Carrying a lower bound's operators from one molecule to another: one C–O σ and one π bond and one lone pair of FeH(CO)₃⁻

FeH(CO)₃⁻, tetrahedral at the metal. Bond lengths in Å: C5–O6 1.15. We keep 6 electrons in 5 localized RHF/6-31G orbitals, and freeze the other 64. Filled in the mean field: 1 = σ(C5–O6), 2 = sp(C5), 3 = π(C5–O6). Empty: 4 = π*(C5–O6), 5 = σ*(C5–O6).

Let a_p and b_p remove an up and a down electron from orbital p, and E_pq = a_p†a_q + b_p†b_q. Then H = Σ h_pq E_pq + ½ Σ (pq|rs) (E_pq E_rs − δ_qr E_ps) is defined by these rounded integrals, with h_pq = h_qp and (pq|rs) = (qp|rs) = (rs|pq). Any others are set to zero. That can drop small repulsion integrals, apart from their mean field, which we add to h. With that and the rounding, this H is only a model of the active space. Energies are in millihartree.
h11 = −4267, h22 = −2687, h33 = −3009, h44 = −2544, h55 = −2355, h12 = −34, h13 = 3, h14 = 8, h15 = 140, h23 = 5, h24 = 7, h25 = −118, h34 = 79, h35 = −6, h45 = −15
(11|11) = 935, (11|22) = 422, (11|33) = 662, (11|44) = 569, (11|55) = 769, (22|22) = 633, (22|33) = 361, (22|44) = 493, (22|55) = 467, (33|33) = 623, (33|44) = 508, (33|55) = 584, (44|44) = 547, (44|55) = 556, (55|55) = 698
(12|12) = 8, (13|13) = 83, (14|14) = 26, (15|15) = 166, (23|23) = 19, (24|24) = 66, (25|25) = 39, (34|34) = 142, (35|35) = 32, (45|45) = 42
(11|12) = −27, (11|14) = −4, (11|15) = −107, (11|25) = 64, (11|34) = −75, (11|35) = 3, (11|45) = 7, (22|15) = 75, (22|23) = −3, (22|24) = −7, (22|25) = −62, (22|34) = 105, (22|45) = −4, (33|12) = −15, (33|13) = −3, (33|15) = −98, (33|25) = 45, (33|34) = −115, (33|35) = 3, (33|45) = 6, (44|15) = 10, (44|24) = 3, (44|25) = 10, (44|34) = 20, (44|45) = 4, (55|12) = −17, (55|14) = −3, (55|15) = −54, (55|25) = 34, (55|34) = −34, (55|45) = 5
(12|15) = 26, (12|25) = 4, (12|34) = 20, (13|14) = −9, (13|15) = 3, (13|23) = 9, (13|24) = 29, (13|34) = 4, (13|35) = −15, (13|45) = 49, (14|15) = 3, (14|23) = 13, (14|24) = 16, (14|34) = 3, (14|35) = 27, (14|45) = 6, (15|25) = −25, (15|34) = 116, (15|45) = −3, (23|24) = 34, (23|35) = 12, (23|45) = 11, (24|35) = 12, (24|45) = 26, (25|34) = −25

E₀ is the lowest energy of this finite-basis H for 6 electrons with total spin 0. ⟨H⟩ is linear in the moments γ_pq = ⟨E_pq⟩ and Γ(pq|rs) = ⟨E_pq E_rs⟩ − δ_qr γ_ps, the spin-free one- and two-electron reduced density matrices (RDMs). As H is real, we can take the state to be real, with γ_pq = γ_qp and Γ(pq|rs) = Γ(rs|pq) = Γ(qp|sr). Minimizing ⟨H⟩ over all values of the moments that meet a chosen set of necessary conditions is a semidefinite program, and gives a lower bound (the variational 2-RDM method, or bootstrap).

Our operators are the excitations E_pq, the triplet excitations M_pq = √6 b_p†a_q, the singlet pairs S_pq = b_q a_p + b_p a_q, the triplet pairs T_pq = √6 a_q a_p, the hole pairs S† and T†, and c_p = √2 a_p and c†. The square roots only clear fractions. Averaging a state over all directions of its spin leaves γ and Γ unchanged, so we always do so, for trial states too. Then γ and Γ determine the averages of our operators' products. Normal ordering gives
⟨E_pq†E_rs⟩ = δ_pr γ_qs + Γ(qp|rs)
⟨M_pq†M_rs⟩ = 3δ_pr γ_qs − Γ(qp|rs) − 2Γ(qs|rp)
⟨S_pq†S_rs⟩ = Γ(pr|qs) + Γ(ps|qr)

The N-representability conditions that we impose are:
- Sum rules, two for the number of electrons and one for the total spin: Σ γ_pp = 6, Σ_r Γ(pq|rr) = 5γ_pq and Σ_r Γ(pr|rq) = −γ_pq.
- Box bounds: 0 ≤ γ_pp ≤ 2, 0 ≤ Γ(pp|qq) ≤ 4, and any other γ is within ±1 and Γ within ±2.
- ⟨A†A⟩ ≥ 0 for each single operator A above.
- The square O†O has ⟨O†O⟩ ≥ 0 for every real combination O of the operators in a chosen basis, so that their moment matrix ⟨A†B⟩ is positive semidefinite. It has a block for each type of operator, and the constant 1 counts as type E. Complete blocks give the P (S, T), Q (S†, T†) and G (E, M) conditions.

This H is small enough to diagonalize, so we do that first. To make a trial state, we take the main kets of the exact lowest state, and optimize and round their amplitudes. This trial state, which we don't normalize, gives an upper bound. In its kets, pq creates the singlet pair a_p†b_q† + a_q†b_p†, and pp creates a_p†b_p†.
ψ = 500|11 22 33⟩ − 66|11 22 44⟩ − 26|11 33 44⟩ − 22|22 33 55⟩ + 19|11 22 34⟩ − 15|15 22 34⟩ + 8|13 22 45⟩ − 7|11 22 55⟩ + 7|11 25 34⟩ − 7|11 33 55⟩ − 5|12 33 55⟩ + 5|15 22 44⟩ − 4|11 24 35⟩ − 4|22 33 44⟩ + 4|22 44 55⟩ + 3|11 25 33⟩ − 2|11 25 44⟩ + 2|12 33 44⟩ − 2|15 33 44⟩
Its energy is U ≈ −12225.214, and its correlation energy, counted from its first ket, is 50. The orbitals hold 1.99, 1.99, 1.95, 0.05 and 0.01 electrons, each rounded separately. By the gap we mean U minus the lower bound, and by a gain or loss a rise or fall of the lower bound. We also solve with complete blocks beforehand, and use that bound and E₀ to judge our progress and decide when to stop.

We start from the 77 operators that come nearest to annihilating ψ, and add 6 by a quick search that, after each solve, takes the candidate with the highest estimated gain per operator. That gives this basis:
Block E: all but the constant, E11, E22, E33, E41, E42 and E52
Block M: all but M41, M42, M43, M51 and M52
Block S: all but S11, S12, S13, S22, S23 and S33
Block S†: all but S45†
Block T: all but T12, T13 and T23
Block T†: all but T45†
Block c: c4, c5
Block c†: c1†, c2†, c3†
The bound is then −12242.12.

At each step we look for single operators or small groups that would rule out the current minimizer, and shortlist them, mainly by cheap estimates that use ψ. We try each candidate by solving again, and keep the one that raises the bound most per operator. Those that we show or work through are picked afterwards: the winner, and a sample that favours large gains and violations. Choices are made before rounding, and ties or very near ties are broken arbitrarily. Gains, losses and computed bounds follow from the rounded gaps, so a very small gain or loss shows as zero. Moments, matrix entries, weights and other diagnostics are each rounded from unrounded values, so they can disagree in the last digits, or show as zero when small. Numbers are computed in floating point unless they are called proved. Proved bounds are rounded outwards, and the windows between them come from the printed numbers, as do percentages. By the minimizer we mean the optimal moments, taken near their analytic centre if they aren't unique.

In tables, O combines the new operators, and perhaps some already in the basis, so that its square has a negative average at the minimizer.

Steps 1 to 6, showing only what we keep:
step | gap | add | O | ⟨O†O⟩ | in ψ | gain
1 | 16.91 | S45† | S13† + 0.1 S45† | −0.025 | 0.0032 | 4.86
2 | 12.05 | E33 | E34 + 0.9 E15 + 0.2 E43 − 0.1 E33 + 0.1 E51 | −0.030 | 0.023 | 2.96
3 | 9.09 | E52 | E34 − 0.9 E25 + 0.2 E43 + 0.1 E51 − 0.1 E52 | −0.014 | 0.016 | 2.58
4 | 6.51 | E42 | E35 + 0.9 E24 + 0.1 E42 + 0.1 E53 | −0.023 | 0.0088 | 1.34
5 | 5.17 | E22 | E15 + 0.2 E22 − 0.2 E33 + 0.06 E43 + 0.06 E51 | −0.0042 | 0.0021 | 1.03
6 | 4.14 | M43, M51 | M15 + 0.6 M34 − 0.1 M43 − 0.07 M51 | −0.011 | 0.0026 | 0.60

With 7 operators added, the gap is 3.54. We stop here, and accept this gap against the 1.793 that complete blocks would leave. We try removing each operator in turn, and drop 32 that add little. We keep these, with a gap of 3.83:
Complete blocks: S†
Block E: all but the constant, E11, E12, E21 and E41
Block M: all but M14, M22, M24, M25, M32, M41, M42, M52 and M54
Block T†: all but T12†, T13†, T35† and T45†

The dual solution is a certificate: it writes ⟨H⟩ as the bound plus nonnegative terms, such as weighted squares. A term's slack is its value in ψ, so the slacks add up to the gap and show where the bound, or ψ, falls short. In a tight certificate, an operator's square can therefore have a large weight only if the operator nearly annihilates ψ. A certificate's split into squares isn't unique, so squares that we quote in different places can come from different splits.

The sum-of-squares certificate for the conditions that we chose, rounded to rational numbers and verified in exact arithmetic, proves E₀ ≥ −12229.04. These are some of its main squares:
weight | operator | slack
683 | E15 + 0.24 E34 + 0.1 E43 − 0.1 E33 + … | 0.36
215 | S22† + 0.23 S12† − 0.19 S25† + 0.09 S34† + … | 0.36
181 | E34 − 0.24 E25 + 0.2 E55 + 0.14 E43 + … | 0.27
80 | M15 + 0.53 M11 + 0.46 M55 − 0.29 M12 + … | 0.20
To see why E15 and E43 go together, note that E15|15 22 34⟩ = 2 E43|11 22 33⟩ and E15|13 22 45⟩ = −E43|11 22 33⟩. In ψ, |15 22 34⟩, |13 22 45⟩ and |11 22 33⟩ have amplitudes −15, 8 and 500, so they cancel in E15 + 0.076 E43. Its square averages to 0.0047 in ψ, against 0.016 for E15 alone.
Since S22† puts an electron into the nearly full sp(C5), it nearly annihilates ψ, and its square averages to only 0.011 there.
Note that E34|11 22 44⟩ = E43|11 22 33⟩. These kets have amplitudes −66 and 500 in ψ, so they cancel in E34 + 0.13 E43. Its square averages to 0.020 in ψ, against 0.054 for E34 alone.

With the trial state, we have proved −12229.04 ≤ E₀ ≤ −12225.21, a window of 3.83, or 7.7% of ψ's correlation energy. Our earlier diagonalization gave E₀ ≈ −12225.42, so the lower bound is off by 3.62 and the upper by 0.21.

The next molecule: Carbonyl fluoride (CF₂O, SMILES O=C(F)F, with its heavy atoms numbered from the left). Bond lengths in Å: O–C 1.16; C–F4 1.32. We keep 6 electrons in 5 localized RHF/6-31G orbitals, and freeze the other 26. Filled in the mean field: 1 = σ(C–F4), 2 = π(O–C), 3 = p(F4). Empty: 4 = π*(O–C), 5 = σ*(C–F4). We choose molecules whose active orbitals, when localized, have the same pattern of σ and π bonds, if any. We number each one's orbitals to match the last as well as we can, by their integrals and mean-field density, and carry each operator over by those numbers. H now has these integrals:
h11 = −4322, h22 = −2481, h33 = −3565, h44 = −2292, h55 = −2767, h15 = 359, h23 = −79, h24 = 202, h34 = −180
(11|11) = 915, (11|22) = 348, (11|33) = 735, (11|44) = 448, (11|55) = 731, (22|22) = 606, (22|33) = 274, (22|44) = 530, (22|55) = 401, (33|33) = 869, (33|44) = 354, (33|55) = 591, (44|44) = 554, (44|55) = 488, (55|55) = 668
(12|12) = 7, (13|13) = 68, (14|14) = 17, (15|15) = 187, (23|23) = 5, (24|24) = 158, (25|25) = 13, (34|34) = 39, (35|35) = 26, (45|45) = 33
(11|15) = −128, (11|23) = 16, (11|24) = −96, (11|34) = 60, (22|15) = 65, (22|23) = −11, (22|24) = 94, (22|34) = −46, (33|15) = −191, (33|23) = −2, (33|24) = −59, (33|34) = 123, (44|15) = 73, (44|23) = 7, (44|24) = −15, (44|34) = −37, (55|15) = −33, (55|23) = 15, (55|24) = −86, (55|34) = 26
(12|13) = 9, (12|14) = −10, (12|25) = 9, (12|35) = 3, (12|45) = −14, (13|14) = −3, (13|25) = 11, (13|35) = −29, (13|45) = −25, (14|25) = −12, (14|35) = −11, (14|45) = 19, (15|23) = 12, (15|24) = −24, (15|34) = −65, (23|24) = −26, (23|34) = −4, (24|34) = −4, (25|35) = 3, (25|45) = −17

As before, we first diagonalize H, solve with complete blocks, and make a trial state:
ψ = 200|11 22 33⟩ − 33|11 33 44⟩ − 14|22 33 55⟩ − 5|11 24 33⟩ + 5|15 22 34⟩ − 4|11 22 44⟩ − 3|11 22 34⟩ − 3|11 22 55⟩ − 3|11 23 44⟩ − 2|12 33 45⟩ + 2|33 44 55⟩ − |13 22 45⟩ − |22 34 55⟩
Its energy is U ≈ −13125.792, and its correlation energy, counted from its first ket, is 48. The orbitals hold 1.99, 1.95, 1.99, 0.06 and 0.01 electrons.

With the same 58 operators, the bound is −13131.29 and the gap is 5.50. This is what removing some of them would lose, for the last H and for this one:
operator | loss before | loss now
E42 | 1.87 | 5.70
M33 | 0.20 | 0.06
M45 | 0.96 | 0.67
M53 | 0.05 | 0.01
S22† | 26.6 | 57.1
S33† | 3.15 | 2.68
S34† | 1.68 | 0.12
T15† | 0.37 | 0.26

If a square averages to −v at the minimizer, forcing it up to zero should raise the bound by about kv²/2, where k is its stiffness. A new operator often gains more than that, since it allows other squares too. One extra solve gives the stiffness of every square: 1/k = gᵀ(∇²Φ)⁻¹g, where g is the gradient of that average with respect to the independent moments, and Φ = −μ Σ log det is the interior-point solver's barrier, summed over the blocks and scalar inequalities, at the central path's point with μ = gap/200.

Step 1. The gap is 5.50. We try 19 candidates, and show 9.
Slack in each block or other part of the certificate, leaving out any that rounds to zero: single operators 0.4, E 2.2, M 0.6, S† 2.0, T† 0.3.
Terms with most slack, taking at most one from each block: the square of S12† − 0.68 S14† + 0.29 S25† + 0.14 S13† + … with weight 81 has 1.0; the square of E45 − 0.93 E25 + 0.65 E14 − 0.55 E31 + … with weight 43 has 0.9.
(a) The minimizer has Γ(12|45) = 0.023 (0.008 in ψ; coefficient −28 in ⟨H⟩, counting every term with this moment). For A = E12 and B = E54,
⟨A†A⟩ = γ22 + Γ(12|21) = 0.0062
⟨A†B⟩ = Γ(12|45) = 0.0226, ⟨B†B⟩ = γ44 + Γ(45|54) = 0.053
So O = A − 0.4B has ⟨O†O⟩ = −0.0034, against 0.016 in ψ.
Adding E12 would give the enlarged matrix the lowest eigenvalue −0.0090, whose eigenvector's square has stiffness 5300, which suggests a gain of 0.21. It gains 0.40.
(b) The minimizer has Γ(14|25) = 0.09 (0.02 in ψ; coefficient −24 in ⟨H⟩) and Γ(11|55) = 0.010 (0.004 in ψ). For A = M15, B = M34, C = M51 and D = M42,
⟨A†A⟩ = 3γ55 − 2Γ(11|55) − Γ(15|51) = 0.0399
⟨A†B⟩ = −2Γ(13|45) − Γ(15|43) = −0.0053, ⟨B†B⟩ = 3γ44 − 2Γ(33|44) − Γ(34|43) = 0.008
⟨A†C⟩ = −3Γ(15|15) = 0.469, ⟨B†C⟩ = −2Γ(14|35) − Γ(15|34) = −0.03, ⟨C†C⟩ = 3γ11 − 2Γ(11|55) − Γ(15|51) = 5.93
⟨A†D⟩ = −2Γ(14|25) − Γ(15|24) = −0.219, ⟨B†D⟩ = −3Γ(24|34) = −0.13, ⟨C†D⟩ = −2Γ(12|45) − Γ(15|42) = −0.04, ⟨D†D⟩ = 3γ22 − 2Γ(22|44) − Γ(24|42) = 5.80
So O = A + 0.5B − 0.08C + 0.05D has ⟨O†O⟩ = −0.012, against 0.0079 in ψ.
Adding M42 would give eigenvalue −0.013 and stiffness 5500, so we expect 0.46. It gains 0.53.
(c) The minimizer has Γ(25|45) = 0.022 (0.000 in ψ; coefficient −34 in ⟨H⟩), Γ(22|44) = 0.010, Γ(24|42) = −0.002 and Γ(55|55) = 0.013. For O = S24 − 0.8 S55,
⟨O†O⟩ = [Γ(22|44) + Γ(24|42)] + 1.28Γ(55|55) − 3.2Γ(25|45) = 0.008 + 0.017 − 0.070 = −0.045, against 0.020 in ψ.
Adding S24 and S55 would give eigenvalue −0.029 and stiffness 290, so we expect 0.12. They gain 0.10.
Gains from other candidates: E11 → 0.17; E21 → 0.51; M24 and M42 → 0.99; S11, S24 and S55 → 0.19; T13† → 0.19; T35† → 0.48.
We keep M42, which moves an electron from π(O–C) to π*(O–C) and flips its spin.

Step 2. The gap is 4.97. We try 21 candidates, and show 9.
The off-diagonal moments that lower the minimizer's energy most, relative to ψ, are γ24 = −0.051 (−0.041 in ψ; coefficient 404 in ⟨H⟩), Γ(11|34) = −0.085 (−0.058 in ψ; coefficient 120 in ⟨H⟩) and Γ(33|34) = −0.042 (−0.029 in ψ; coefficient 246 in ⟨H⟩).
add | lowest eigenvector of the enlarged matrix | eigenvalue −v | eigenvector's square in ψ | k | kv²/2 | gain
1 | 0.5 E24 + 0.4 E44 + 0.4 E22 − 0.6 + … | −0.0018 | 0.0011 | 190000 | 0.31 | 0.48
E11 | 0.5 E24 − 0.4 E11 + 0.4 E44 + 0.4 E22 + … | −0.0072 | 0.0013 | 14000 | 0.36 | 0.48
E12 | 0.7 E12 − 0.4 E54 − 0.3 E45 + 0.3 E25 + … | −0.0092 | 0.014 | 9800 | 0.41 | 0.37
E21 | 0.8 E45 − 0.4 E21 − 0.3 E31 − 0.3 E25 + … | −0.0087 | 0.010 | 13000 | 0.49 | 0.53
M24 | 0.8 M24 + 0.3 M15 + 0.2 M55 − 0.2 M33 + … | −0.011 | 0.0034 | 2900 | 0.18 | 0.46
S22, S23, S44 | S44 + 0.2 S22 − 0.04 S23 | −0.010 | 0.0022 | 4400 | 0.22 | 0.20
T13† | T13† + 0.3 T14† − 0.07 T25† | −0.0023 | 0.0063 | 17000 | 0.04 | 0.12
T13†, T35†, T45† | 0.6 T35† − 0.5 T14† − 0.5 T13† + 0.2 T25† + … | −0.012 | 0.0043 | 7600 | 0.55 | 1.19
T35† | 0.8 T35† − 0.6 T14† + 0.2 T25† | −0.0069 | 0.0056 | 7600 | 0.18 | 0.21
We keep E21, which moves an electron from σ(C–F4) to π(O–C). Since E21 puts an electron into the nearly full π(O–C), it nearly annihilates ψ, and its square averages to only 0.055 there. The new certificate has E21 in the square of E45 − 0.68 E31 − 0.65 E25 − 0.31 E21 + 0.21 E14 + …, with weight 51, and its cross terms with E21 supply −6.7 of the coefficient −20 of Γ(12|14) in ⟨H⟩.

Steps 3 and 4, showing only what we keep:
step | gap | add | O | ⟨O†O⟩ | in ψ | gain
3 | 4.44 | E41 | E25 − 0.9 E45 + 0.8 E31 + 0.3 E21 − 0.3 E54 − 0.1 E41 | −0.0071 | 0.019 | 0.51
4 | 3.93 | 1 | E44 + 0.95 E22 − 0.2 E55 − 1.9 | −0.0035 | 0.0055 | 0.43

With 4 operators added, the gap is 3.50. We stop here, and accept this gap against the 1.634 that complete blocks would leave. We try removing each operator in turn, and drop 10 that add little. We keep these, with a gap of 3.71:
Block E: all but E11, E12 and E53
Block M: M11, M13, M15, M21, M23, M31, M33, M42, M44, M45, M51, M55
Block S†: all but S25†
Block T†: T15†, T24†, T34†

The sum-of-squares certificate for the conditions that we chose, rounded to rational numbers and verified in exact arithmetic, proves E₀ ≥ −13129.51. These are some of its main squares:
weight | operator | slack
622 | E15 + 0.33 E44 + 0.31 E22 − 0.6 + … | 0.58
194 | S22† + 0.29 S24† + 0.16 S44† − 0.15 S23† + … | 0.10
87 | E24 + 0.6 E22 + 0.55 E44 − 1.45 + … | 0.10
49 | E22 + E44 + 0.46 E33 − 2.92 + … | 0.09
The sum E22 + E44 counts the electrons in π(O–C) and π*(O–C) together, and that number fluctuates much less than its parts: its variance is 0.0054 in ψ, against 0.11 for E44 alone.

With the trial state, we have proved −13129.51 ≤ E₀ ≤ −13125.79, a window of 3.72, or 7.8% of ψ's correlation energy. Our earlier diagonalization gave E₀ ≈ −13126.41, so the lower bound is off by 3.10 and the upper by 0.62.

The next molecule: The anion C₂H₄NO⁻ (SMILES CC([NH-])=O, with its heavy atoms numbered from the left), with its C2–O bond stretched from 1.26 to 1.65 Å. Bond lengths in Å: C1–C2 1.55; C2–N 1.30. We keep 6 electrons in 5 localized RHF/cc-pVDZ orbitals, and freeze the other 26. Filled in the mean field: 1 = σ(C1–C2), 2 = π(C2–N), 3 = p(O). Empty: 4 = π*(C2–N), 5 = σ*(C1–C2). H now has these integrals:
h11 = −2391, h22 = −1851, h33 = −1794, h44 = −1714, h55 = −1498, h15 = 213, h23 = −64, h24 = −182, h34 = −33
(11|11) = 698, (11|22) = 338, (11|33) = 251, (11|44) = 425, (11|55) = 625, (22|22) = 519, (22|33) = 228, (22|44) = 470, (22|55) = 348, (33|33) = 695, (33|44) = 302, (33|55) = 259, (44|44) = 523, (44|55) = 438, (55|55) = 615
(12|12) = 10, (14|14) = 25, (15|15) = 150, (23|23) = 5, (24|24) = 129, (25|25) = 8, (34|34) = 37, (45|45) = 25
(11|15) = −14, (11|23) = 16, (11|24) = 88, (11|34) = 35, (22|15) = −65, (22|23) = −9, (22|24) = −66, (22|34) = 46, (33|15) = −38, (33|24) = 46, (33|34) = −102, (44|15) = −102, (44|23) = 7, (44|24) = 28, (44|34) = 42, (55|15) = −24, (55|23) = 16, (55|24) = 87, (55|34) = 35
(12|13) = 3, (12|14) = 15, (12|25) = −8, (12|35) = −2, (12|45) = −14, (13|14) = 4, (13|25) = −2, (13|45) = −4, (14|25) = −12, (14|35) = −3, (14|45) = −23, (15|23) = −6, (15|24) = −35, (15|34) = −12, (23|24) = 22, (23|34) = 4, (25|35) = 2, (25|45) = 13, (35|45) = 4

As before, we first diagonalize H, solve with complete blocks, and make a trial state:
ψ = 200|11 22 33⟩ − 31|11 33 44⟩ − 17|22 33 55⟩ − 5|11 22 44⟩ + 5|11 24 33⟩ − 3|12 33 45⟩ − 3|22 33 44⟩ + 3|33 44 55⟩ + 2|15 24 33⟩ + |15 22 34⟩ − |15 33 44⟩
Its energy is U ≈ −6958.384, and its correlation energy, counted from its first ket, is 36. The orbitals hold 1.98, 1.95, 2.00, 0.05 and 0.02 electrons.

With the same 52 operators, the bound is −6961.94 and the gap is 3.56. This is what removing some of them would lose, for the last H and for this one:
operator | loss before | loss now
1 | 0.67 | 0.86
E13 | 0.63 | 0.03
E31 | 1.09 | 0.12
E35 | 0.81 | 0.14
S14† | 0.33 | 0.08
T15† | 0.28 | 0.10
T24† | 0.26 | 0.10

Step 1. The gap is 3.56. We try 17 candidates, and show 9.
(a) The minimizer has Γ(13|41) = 0.006 (0.000 in ψ; coefficient 8 in ⟨H⟩) and Γ(55|55) = 0.018 (0.014 in ψ). For A = M11, B = M55 and C = M34,
⟨A†A⟩ = 3γ11 − 3Γ(11|11) = 0.00023
⟨A†B⟩ = −Γ(11|55) − 2Γ(15|51) = −0.00041, ⟨B†B⟩ = 3γ55 − 3Γ(55|55) = 0.0009
⟨A†C⟩ = −Γ(11|34) − 2Γ(13|41) = −0.00089, ⟨B†C⟩ = −Γ(34|55) − 2Γ(35|54) = −0.0009, ⟨C†C⟩ = 3γ44 − 2Γ(33|44) − Γ(34|43) = 0.0050
So O = A + 0.6B + 0.3C has ⟨O†O⟩ = −0.00035, against 0.0044 in ψ.
Adding M34 would give eigenvalue −0.0021 and stiffness 4600, so we expect 0.01. It gains 0.03.
(b) The minimizer has Γ(14|25) = 0.08 (0.01 in ψ; coefficient −24 in ⟨H⟩). For A = M24, B = M15, C = M42 and D = M51,
⟨A†A⟩ = 3γ44 − 2Γ(22|44) − Γ(24|42) = 0.153
⟨A†B⟩ = −2Γ(12|45) − Γ(15|42) = −0.012, ⟨B†B⟩ = 3γ55 − 2Γ(11|55) − Γ(15|51) = 0.055
⟨A†C⟩ = −3Γ(24|24) = 0.94, ⟨B†C⟩ = −2Γ(14|25) − Γ(15|24) = −0.23, ⟨C†C⟩ = 3γ22 − 2Γ(22|44) − Γ(24|42) = 5.83
⟨A†D⟩ = −2Γ(14|25) − Γ(15|24) = −0.23, ⟨B†D⟩ = −3Γ(15|15) = 0.52, ⟨C†D⟩ = −2Γ(12|45) − Γ(15|42) = −0.01, ⟨D†D⟩ = 3γ11 − 2Γ(11|55) − Γ(15|51) = 5.94
So O = A − 0.9B − 0.2C + 0.1D has ⟨O†O⟩ = −0.086, against 0.0068 in ψ.
Adding M24 would give eigenvalue −0.049 and stiffness 520, so we expect 0.62. It gains 0.79.
Gains from other candidates: E12 → 0.21; M12 → 0.08; M32 → 0.02; S11, S24 and S55 → 0.19; S24, S44 and S55 → 0.18; S24 and S55 → 0.10; T23† → 0.01.
We keep M24, which moves an electron from π*(C2–N) to π(C2–N) and flips its spin. Note that M24|11 33 44⟩ = −M42|11 22 33⟩. These kets have amplitudes −31 and 200 in ψ, so they cancel in M24 − 0.15 M42. Its square averages to 0.0018 in ψ, against 0.14 for M24 alone. The new certificate has M24 in the square of M11 − 0.85 M24 + 0.53 M55 + 0.13 M42 + …, with weight 49, and its cross terms with M24 supply 33 of the coefficient 129 of Γ(24|24) in ⟨H⟩.

With 1 operator added, the gap is 2.773. We stop here, and accept this gap against the 1.652 that complete blocks would leave. We try removing each operator in turn, and drop 9 that add little. We keep these, with a gap of 2.826:
Block E: all but E11, E12, E13, E32 and E53
Block M: M11, M15, M24, M42, M44, M51, M55
Block S†: all but S25†
Block T†: T15†, T24†

The sum-of-squares certificate for the conditions that we chose, rounded to rational numbers and verified in exact arithmetic, proves E₀ ≥ −6961.211. These are some of its main squares:
weight | operator | slack
385 | E15 − 0.22 E44 − 0.15 E22 + 0.5 + … | 0.10
198 | E22 + 0.99 E44 + 0.89 E33 − 3.75 + … | 0.20
183 | E24 + 0.16 E42 + 0.07 E34 + 0.06 E44 + … | 0.12
182 | S11† + 0.09 S55† + 0.03 S44† + … | 0.16
The sum E22 + E44 counts the electrons in π(C2–N) and π*(C2–N) together, and that number fluctuates much less than its parts: its variance is 0.0034 in ψ, against 0.10 for E44 alone.

With the trial state, we have proved −6961.211 ≤ E₀ ≤ −6958.384, a window of 2.827, or 7.9% of ψ's correlation energy. Our earlier diagonalization gave E₀ ≈ −6958.623, so the lower bound is off by 2.588 and the upper by 0.239.

Here is a summary, with the gap that each H has if we give it the final basis, or complete blocks:
molecule | gap at first | added | dropped | kept | gap then | with the final basis | with complete blocks
1 | 16.91 | 7 | 32 | 58 | 3.83 | 9.65 | 1.793
2 | 5.50 | 4 | 10 | 52 | 3.71 | 5.29 | 1.634
3 | 3.56 | 1 | 9 | 44 | 2.826 | 2.826 | 1.652